A Schur complement for atoms coupled to cavities on an open chain of four sites

The bonds ⟨ij⟩ are 1–2, 2–3, 3–4. N bosonic excitations hop by −Σ t(bᵢ†bⱼ + bⱼ†bᵢ). On sites 1 and 4 a two-level atom holds at most one, at energy δ, and elsewhere a cavity holds any number, at energy 0. Enclose the lowest eigenvalue E₀ for
  (a) N = 3; t = 1; δ = 1
  (b) N = 3; t = 1; δ = −3
  (c) N = 3; t = 1; δ = −6

Bounds, including intermediate ones, are rounded outwards (lower ones down, upper ones up). Percentages come from the rounded numbers as printed.

(a) Use the symmetric wavefunction ψ of the N positions, labelled by the sites' occupations. A hop from a site with n bosons then carries a factor n. No off-diagonal element is positive, so by Perron–Frobenius some ground state is nonnegative and has every symmetry. Up to the site permutation (1 4)(2 3), the amplitudes (with their weights) are ψ₁ on 1200 (6), ψ₂ on 1110 (12), ψ₃ on 1101 (12), ψ₄ on 1020 (6), ψ₅ on 0300 (2), ψ₆ on 0210 (6). The weight w counts the configurations that share an amplitude, times N!/Π nᵢ!. H is symmetric for the squared norm Σ wψ², and ⟨H⟩ = Σ wψ(Hψ)/Σ wψ². On the amplitudes, H acts as
  (Hψ)₁ = ψ₁ − 2ψ₂ − ψ₅
  (Hψ)₂ = −ψ₁ + ψ₂ − ψ₃ − ψ₄ − ψ₆
  (Hψ)₃ = −ψ₂ + ψ₃ − ψ₄
  (Hψ)₄ = −2ψ₂ − 2ψ₃ + ψ₄ − ψ₆
  (Hψ)₅ = −3ψ₁ − 3ψ₆
  (Hψ)₆ = −2ψ₂ − ψ₄ − ψ₅ − 2ψ₆

Single out ψ₆, which has the lowest diagonal entry. Call its index a, and write Hₐₖ for the coefficient of ψₖ in (Hψ)ₐ. The block Q of the other amplitudes has no positive off-diagonal element. So for any positive vector u, it exceeds the diagonal matrix of the ratios dₖ = (Qu)ₖ/uₖ by a sum of squares. Eliminating those amplitudes then proves H ≥ E, if E is below every dₖ and Σₖ HₐₖHₖₐ/(dₖ − E) ≤ Hₐₐ − E. With u = (1, …, 1) the ratios are −2, −2, −1, −3, −3, and E = −4.92 passes:
  2/(−2 + 4.92) + 1/(−3 + 4.92) + 3/(−3 + 4.92) ≤ 2.7683 ≤ −2 + 4.92 = 2.92.

With u = (5, 5, 2, 5, 12) the ratios are −17/5, −7/5, −4, −9/5, −5/4, and E = −4.18 passes:
  2/(−7/5 + 4.18) + 1/(−9/5 + 4.18) + 3/(−5/4 + 4.18) ≤ 2.1635 ≤ −2 + 4.18 = 2.18.

For an upper bound, ψ = (6, 7, 3, 8, 19, 19) has Hψ = (−27, −29, −12, −31, −75, −79) and ⟨H⟩ = (−972 − 2436 − 432 − 1488 − 2850 − 9006)/(216 + 588 + 108 + 384 + 722 + 2166) = −2148/523 ≤ −4.1070. Second-order perturbation theory, Hₐₐ − Σₖ HₐₖHₖₐ/(Hₖₖ − Hₐₐ), gives −2 − 2/3 − 1/3 − 3/2 = −4.5, provably too low.

Hence −4.18 ≤ E₀ ≤ −4.1070, a gap of 1.8% of the trial energy's depth below the best unsymmetrized configuration (at 0). Numerically (uncertified) E₀ ≈ −4.1103, so the lower bound has 95% of the slack.

(b) Now
  (Hψ)₁ = −3ψ₁ − 2ψ₂ − ψ₅
  (Hψ)₂ = −ψ₁ − 3ψ₂ − ψ₃ − ψ₄ − ψ₆
  (Hψ)₃ = −ψ₂ − 7ψ₃ − ψ₄
  (Hψ)₄ = −2ψ₂ − 2ψ₃ − 3ψ₄ − ψ₆
  (Hψ)₅ = −3ψ₁ − 3ψ₆
  (Hψ)₆ = −2ψ₂ − ψ₄ − ψ₅ − 2ψ₆

Single out ψ₃. With u = (1, …, 1) the ratios are −6, −6, −6, −6, −6, and E = −8.31 passes:
  1/(−6 + 8.31) + 2/(−6 + 8.31) ≤ 1.2988 ≤ −7 + 8.31 = 1.31.

With u = (2, 4, 6, 2, 3) the ratios are −8, −23/4, −29/6, −15/2, −22/3, and E = −8.06 passes:
  1/(−23/4 + 8.06) + 2/(−29/6 + 8.06) ≤ 1.0528 ≤ −7 + 8.06 = 1.06.

For an upper bound, ψ = (3, 6, 14, 9, 3, 4) has Hψ = (−24, −48, −113, −71, −21, −32) and ⟨H⟩ = (−432 − 3456 − 18984 − 3834 − 126 − 768)/(54 + 432 + 2352 + 486 + 18 + 96) = −4600/573 ≤ −8.0279. Second-order perturbation theory gives −7 − 1/4 − 1/2 = −7.75, provably too high.

Hence −8.06 ≤ E₀ ≤ −8.0279, a gap of 1.6% of the trial energy's depth below the best unsymmetrized configuration (at −6). Numerically E₀ ≈ −8.0300, so the lower bound has 93% of the slack.

(c) Now
  (Hψ)₁ = −6ψ₁ − 2ψ₂ − ψ₅
  (Hψ)₂ = −ψ₁ − 6ψ₂ − ψ₃ − ψ₄ − ψ₆
  (Hψ)₃ = −ψ₂ − 13ψ₃ − ψ₄
  (Hψ)₄ = −2ψ₂ − 2ψ₃ − 6ψ₄ − ψ₆
  (Hψ)₅ = −3ψ₁ − 3ψ₆
  (Hψ)₆ = −2ψ₂ − ψ₄ − ψ₅ − 2ψ₆

Single out ψ₃. With u = (1, …, 1) the ratios are −9, −9, −9, −6, −6, and E = −13.65 passes:
  1/(−9 + 13.65) + 2/(−9 + 13.65) ≤ 0.6452 ≤ −13 + 13.65 = 0.65.

With u = (1, 2, 3, 1, 1) the ratios are −11, −17/2, −23/3, −6, −10, and E = −13.54 passes:
  1/(−17/2 + 13.54) + 2/(−23/3 + 13.54) ≤ 0.5390 ≤ −13 + 13.54 = 0.54.

For an upper bound, ψ = (2, 6, 30, 10, 1, 2) has Hψ = (−25, −80, −406, −134, −12, −27) and ⟨H⟩ = (−300 − 5760 − 146160 − 8040 − 24 − 324)/(24 + 432 + 10800 + 600 + 2 + 24) ≤ −13.5169. Second-order perturbation theory gives −13 − 1/7 − 2/7 ≈ −13.429, provably too high.

Hence −13.54 ≤ E₀ ≤ −13.5169, a gap of 1.5% of the trial energy's depth below the best unsymmetrized configuration (at −12). Numerically E₀ ≈ −13.5177, so the lower bound has 97% of the slack.